Power iteration with two-sided bounds for hard-core bosons on a strip of three triangles

The bonds ⟨ij⟩ are 1–2, 1–3, 2–3, 2–4, 3–4, 3–5, 4–5. N bosons, at most one to a site, have H = Σ [V nᵢnⱼ − t(bᵢ†bⱼ + bⱼ†bᵢ)]. Enclose the lowest eigenvalue E₀ for
  (a) N = 2; t = 2 on 1–3, 2–4, 3–5 and 1 elsewhere; V = −4 on 1–3, 2–4, 3–5 and 4 elsewhere
  (b) N = 2; t = 3; V = 2
  (c) N = 2; t = 3; V = 8
  (d) N = 2; t = 1; V = 1 on 1–3, 3–5 and 3 elsewhere

Bounds are rounded outwards (lower ones down, upper ones up). Percentages come from the rounded numbers as printed.

(a) No off-diagonal element is positive, so by Perron–Frobenius some ground state is nonnegative and has every symmetry. Up to the site permutation (1 5)(2 4), the amplitudes (with their weights) are ψ₁ on 11000 (2), ψ₂ on 10100 (2), ψ₃ on 10010 (2), ψ₄ on 10001 (1), ψ₅ on 01100 (2), ψ₆ on 01010 (1). The weight w counts the configurations that share an amplitude. H is symmetric for the squared norm Σ wψ², and ⟨H⟩ = Σ wψ(Hψ)/Σ wψ². On the amplitudes, H acts as
  (Hψ)₁ = 4ψ₁ − ψ₂ − 2ψ₃ − 2ψ₅
  (Hψ)₂ = −ψ₁ − 4ψ₂ − ψ₃ − 2ψ₄ − ψ₅
  (Hψ)₃ = −2ψ₁ − ψ₂ − ψ₄ − 2ψ₅ − ψ₆
  (Hψ)₄ = −4ψ₂ − 2ψ₃
  (Hψ)₅ = −2ψ₁ − ψ₂ − 2ψ₃ + 2ψ₅ − ψ₆
  (Hψ)₆ = −2ψ₃ − 2ψ₅ − 4ψ₆

For any positive ψ, E₀ lies between the least and the greatest ratio Hψ/ψ (Collatz–Wielandt), taken entry by entry. A well-chosen constant minus H amplifies the ground state. Apply 3 − H repeatedly, removing common factors. Each row gives valid bounds, rounded outwards, with the first entry that sets each, and the best are kept:
ψ | Hψ | least ratio | greatest ratio
(1, 1, 1, 1, 1, 1) | (−1, −9, −7, −6, −4, −8) | −9.0000 (ψ₂) | −1.0000 (ψ₁)
(4, 12, 10, 9, 7, 11) | (−30, −87, −54, −68, −37, −78) | −7.5556 (ψ₄) | −5.2857 (ψ₅)
(42, 123, 84, 95, 58, 111) | (−239, −866, −529, −660, −370, −728) | −7.0407 (ψ₂) | −5.6904 (ψ₁)
The last ψ has ⟨H⟩ = (−20076 − 213036 − 88872 − 62700 − 42920 − 80808)/(3528 + 30258 + 14112 + 9025 + 6728 + 12321) ≤ −6.6920.

Hence −7.0407 ≤ E₀ ≤ −6.6920, a gap of 13% of the trial energy's depth below the best unsymmetrized configuration (at −4). Numerically (uncertified) E₀ ≈ −6.7291, so the lower bound has 89% of the slack.

(b) Now
  (Hψ)₁ = 2ψ₁ − 3ψ₂ − 3ψ₃ − 3ψ₅
  (Hψ)₂ = −3ψ₁ + 2ψ₂ − 3ψ₃ − 3ψ₄ − 3ψ₅
  (Hψ)₃ = −3ψ₁ − 3ψ₂ − 3ψ₄ − 3ψ₅ − 3ψ₆
  (Hψ)₄ = −6ψ₂ − 6ψ₃
  (Hψ)₅ = −3ψ₁ − 3ψ₂ − 3ψ₃ − ψ₅ − 3ψ₆
  (Hψ)₆ = −6ψ₃ − 6ψ₅ + 2ψ₆

Apply 5 − H repeatedly:
ψ | Hψ | least ratio | greatest ratio
(1, 1, 1, 1, 1, 1) | (−7, −10, −15, −12, −13, −10) | −15.0000 (ψ₃) | −7.0000 (ψ₁)
(12, 15, 20, 17, 18, 15) | (−135, −171, −231, −210, −204, −198) | −13.2000 (ψ₆) | −11.2500 (ψ₁)
(195, 246, 331, 295, 294, 273) | (−2223, −2853, −3909, −3462, −3429, −3204) | −11.8097 (ψ₃) | −11.4000 (ψ₁)
The last ψ has ⟨H⟩ = −8770638/750630 ≤ −11.6843.

Hence −11.8097 ≤ E₀ ≤ −11.6843, a gap of 1.1% of the trial energy's depth below the best unsymmetrized configuration (at 0). Numerically E₀ ≈ −11.6855, so the lower bound has over 99% of the slack.

(c) Now
  (Hψ)₁ = 8ψ₁ − 3ψ₂ − 3ψ₃ − 3ψ₅
  (Hψ)₂ = −3ψ₁ + 8ψ₂ − 3ψ₃ − 3ψ₄ − 3ψ₅
  (Hψ)₃ = −3ψ₁ − 3ψ₂ − 3ψ₄ − 3ψ₅ − 3ψ₆
  (Hψ)₄ = −6ψ₂ − 6ψ₃
  (Hψ)₅ = −3ψ₁ − 3ψ₂ − 3ψ₃ + 5ψ₅ − 3ψ₆
  (Hψ)₆ = −6ψ₃ − 6ψ₅ + 8ψ₆

Apply 7 − H repeatedly:
ψ | Hψ | least ratio | greatest ratio
(1, 1, 1, 1, 1, 1) | (−1, −4, −15, −12, −7, −4) | −15.0000 (ψ₃) | −1.0000 (ψ₁)
(8, 11, 22, 19, 14, 11) | (−77, −101, −189, −198, −86, −128) | −11.6364 (ψ₆) | −6.1428 (ψ₅)
(133, 178, 343, 331, 184, 205) | (−1051, −1549, −3093, −3126, −1657, −1522) | −9.4442 (ψ₄) | −7.4243 (ψ₆)
The last ψ has ⟨H⟩ = −4909300/553342 ≤ −8.8720.

Hence −9.4442 ≤ E₀ ≤ −8.8720, a gap of 6.4% of the trial energy's depth below the best unsymmetrized configuration (at 0). Numerically E₀ ≈ −8.8932, so the lower bound has 96% of the slack.

(d) Now
  (Hψ)₁ = 3ψ₁ − ψ₂ − ψ₃ − ψ₅
  (Hψ)₂ = −ψ₁ + ψ₂ − ψ₃ − ψ₄ − ψ₅
  (Hψ)₃ = −ψ₁ − ψ₂ − ψ₄ − ψ₅ − ψ₆
  (Hψ)₄ = −2ψ₂ − 2ψ₃
  (Hψ)₅ = −ψ₁ − ψ₂ − ψ₃ + 2ψ₅ − ψ₆
  (Hψ)₆ = −2ψ₃ − 2ψ₅ + 3ψ₆

Apply 3 − H repeatedly:
ψ | Hψ | least ratio | greatest ratio
(1, 1, 1, 1, 1, 1) | (0, −3, −5, −4, −2, −1) | −5.0000 (ψ₃) | 0.0000 (ψ₁)
(3, 6, 8, 7, 5, 4) | (−10, −17, −25, −28, −11, −14) | −4.0000 (ψ₄) | −2.2000 (ψ₅)
(19, 35, 49, 49, 26, 26) | (−53, −108, −155, −168, −77, −72) | −3.4286 (ψ₄) | −2.7692 (ψ₆)
(110, 213, 302, 315, 155, 150) | (−340, −669, −943, −1030, −465, −464) | −3.2699 (ψ₄) | −3.0000 (ψ₅)
The last ψ has ⟨H⟩ = −1467566/467121 ≤ −3.1417.

Hence −3.2699 ≤ E₀ ≤ −3.1417, a gap of 4.1% of the trial energy's depth below the best unsymmetrized configuration (at 0). Numerically E₀ ≈ −3.1434, so the lower bound has 99% of the slack.